A donor in a parabolic wire and a transverse magnetic field

The confinement has ω_x = 0.5 and ω_z = 0.5, and B = 2 lies along z. In effective atomic units and without spin, H = ½(p + A)² + 0.125x² + 0.125z² − 1/r, with A = (0, 2x, 0). Enclose E, the second level with even parity under (x, y) → (−x, −y) and even parity under z → −z, in the 3D continuum.

Bounds, including intermediate ones, are rounded outwards (lower ones down, upper ones up). Gaps and percentages come from the printed numbers.

Expanded, H = H₀ − 1/r with H₀ = ½p² + 2.125x² + 0.125z² + 2x p_y. Its normal modes have Ω⁴ − 4.25Ω² = 0, or Ω = 0 and 2.062; Ω = 0.5 along z. So its spectrum in the sector starts at E₀ ≈ 1.281.

Giving 0.027p² to the attraction puts its level n = 2 at −0.125/0.054. Then H₀ − 0.027p² has Ω⁴ − 4.0205Ω² = 0, or Ω = 0 and 2.0051; Ω = 0.48631 along z, so it's at least 1.2457. Together, E ≥ −1.0692.

To prove E ≥ ε, show that H − ε has at most one negative eigenvalue. For a share t of the kinetic energy, write H − ε = [t(p² + λ²)/2 − 1/r] + W. The bracket is diagonal in the Sturmians, which are Coulomb functions with the common exponent λ and ⟨1/r⟩ = 1. Its entries are tλn − 1, with n = radial nodes + ℓ + 1, so only the first few are negative. If W ≥ 0, then W ≥ WP(PWP)⁻¹PW for any projector P (Aronszajn), and with P on a few Sturmians that leaves a finite matrix. For one function φ, with w = ⟨s, Wφ⟩ on each Sturmian s, the determinant changes sign, so that one negative eigenvalue is lifted, if ⟨φ, Wφ⟩ + Σw²/(tλn − 1) < 0. Sturmians left out of a table have w = 0.

Take t = 0.053, λ = 7 and ε = −0.07. Then H₀ − 0.0265p² has Ω⁴ − 4.025Ω² = 0, or Ω = 0 and 2.006; Ω = 0.4866 along z, so it's at least 1.2463. That is at least ε + tλ²/2 = 1.2285, so W ≥ 0. For the single Sturmian φ with nℓ, m = 2s, 0,
  Wφ = [13.258/r − 24.43 + 2.125x² + 0.125z² + 2x p_y]φ.
The table has each operator's element between s and φ at λ = 1. By scaling, w is their sum with the weights −24.43/7 = −3.49, 2.125/7³ ≈ 0.0061953, 0.125/7³ ≈ 3.6443e-4 and 2/7 ≈ 0.28571, plus 13.258 for s = φ.
s (nℓ, m) | overlap | x² | z² | x p_y | w | tλn − 1 | w²/(tλn − 1)
1s, 0 | −√2/2 | −3√2/2 | −3√2/2 | 0 | 2.4539 | −0.629 | −9.5733
2s, 0 | 2 | 7 | 7 | 0 | 6.3239 | −0.258 | −155.01
3s, 0 | −√6/2 | −4√6 | −4√6 | 0 | 4.2101 | 0.113 | 156.86
3d, 2 | 0 | −15√2/4 | 0 | −√2/2 | −0.23488 | 0.113 | 0.48822
3d, 0 | 0 | 5√3/2 | −5√3 | 0 | 0.023670 | 0.113 | 0.00496
3d, −2 | 0 | −15√2/4 | 0 | √2/2 | 0.16917 | 0.113 | 0.25326
4s, 0 | 0 | 9√2/2 | 9√2/2 | 0 | 0.041746 | 0.484 | 0.00360
4d, 2 | 0 | 3√3 | 0 | √3/2 | 0.27962 | 0.484 | 0.16154
4d, 0 | 0 | −3√2 | 6√2 | 0 | −0.023192 | 0.484 | 0.00111
4d, −2 | 0 | 3√3 | 0 | −√3/2 | −0.21524 | 0.484 | 0.095720
5s, 0 | 0 | −√10/2 | −√10/2 | 0 | −0.010372 | 0.855 | 1.26e-4
5d, 2 | 0 | −√42/4 | 0 | 0 | −0.010038 | 0.855 | 1.18e-4
5d, 0 | 0 | √7/2 | −√7 | 0 | 0.0072314 | 0.855 | 6.12e-5
5d, −2 | 0 | −√42/4 | 0 | 0 | −0.010038 | 0.855 | 1.18e-4
The last column and ⟨φ, Wφ⟩ = 6.3239 add up to −0.39 < 0. That lifts one of the two negative eigenvalues, so E ≥ −0.07.

Now P takes all Sturmians with n ≤ N. The upper bound is Rayleigh–Ritz's in the same shells, with its own λ, and both are checked in interval arithmetic.
N | functions | λ | t | lower | upper | gap/binding | seconds, given λ
2 | 2 | 6.5 | 0.052 | 0.14 | 4.1 | 8.1 | 0.04
3 | 6 | 5 | 0.054 | 0.56 | 1.57 | 2.1 | 0.02
5 | 19 | 5 | 0.043 | 0.715 | 1.06 | 0.71 | 0.02
7 | 44 | 5 | 0.04 | 0.754 | 0.881 | 0.26 | 0.03
10 | 110 | 5 | 0.0386 | 0.772 | 0.810 | 0.078 | 0.1
14 | 280 | 5 | 0.0377 | 0.7845 | 0.7931 | 0.018 | 0.7
17 | 489 | 5 | 0.0373 | 0.7893 | 0.7919 | 0.0053 | 4
With E₀ ≈ 1.28078, the binding energy obeys 0.4888 ≤ E₀ − E ≤ 0.4915, and relative gaps use its lower end. The earlier lower bounds fall short of the best upper one by 381% (shared kinetic energy) and 176% (one-function projection).

Keeping only the lowest angular momenta, at N = 14 and the same λ, with t searched afresh:
max ℓ | its weight in ψ at N = 17 (uncertified) | lower | upper
0 | 0.2254 | none found | 3.186
2 | 0.6231 | 0.702 | 1.14
4 | 0.1266 | 0.759 | 0.882
6 | 0.0205 | 0.774 | 0.818
8 | 0.0036 | 0.780 | 0.801

The best Ritz function's moments (uncertified) are ⟨1/r⟩ ≈ 0.588, ⟨x²⟩ ≈ 0.788, ⟨y²⟩ ≈ 2.27, ⟨z²⟩ ≈ 0.810 and ⟨L_z⟩ ≈ −0.891.

Other levels, bounded the same way:
sector | level | lower | upper | level − E ≥ | ≤
even m, odd in z | 1 | 1.15149 | 1.15240 | 0.35959 | 0.36310
odd m, even in z | 1 | 0.6022 | 0.6036 | −0.1897 | −0.1857
odd m, odd in z | 1 | 1.3092 | 1.3116 | 0.5173 | 0.5223
even m, even in z | 1 | 0.07985 | 0.08013 | −0.71205 | −0.70917

Varying a factor on the confining frequencies:
factor | E₀ | binding at least | at most
0.7 | 1.190 | 0.509 | 0.532
1 | 1.281 | 0.4888 | 0.4915
1.4 | 1.409 | 0.4493 | 0.4558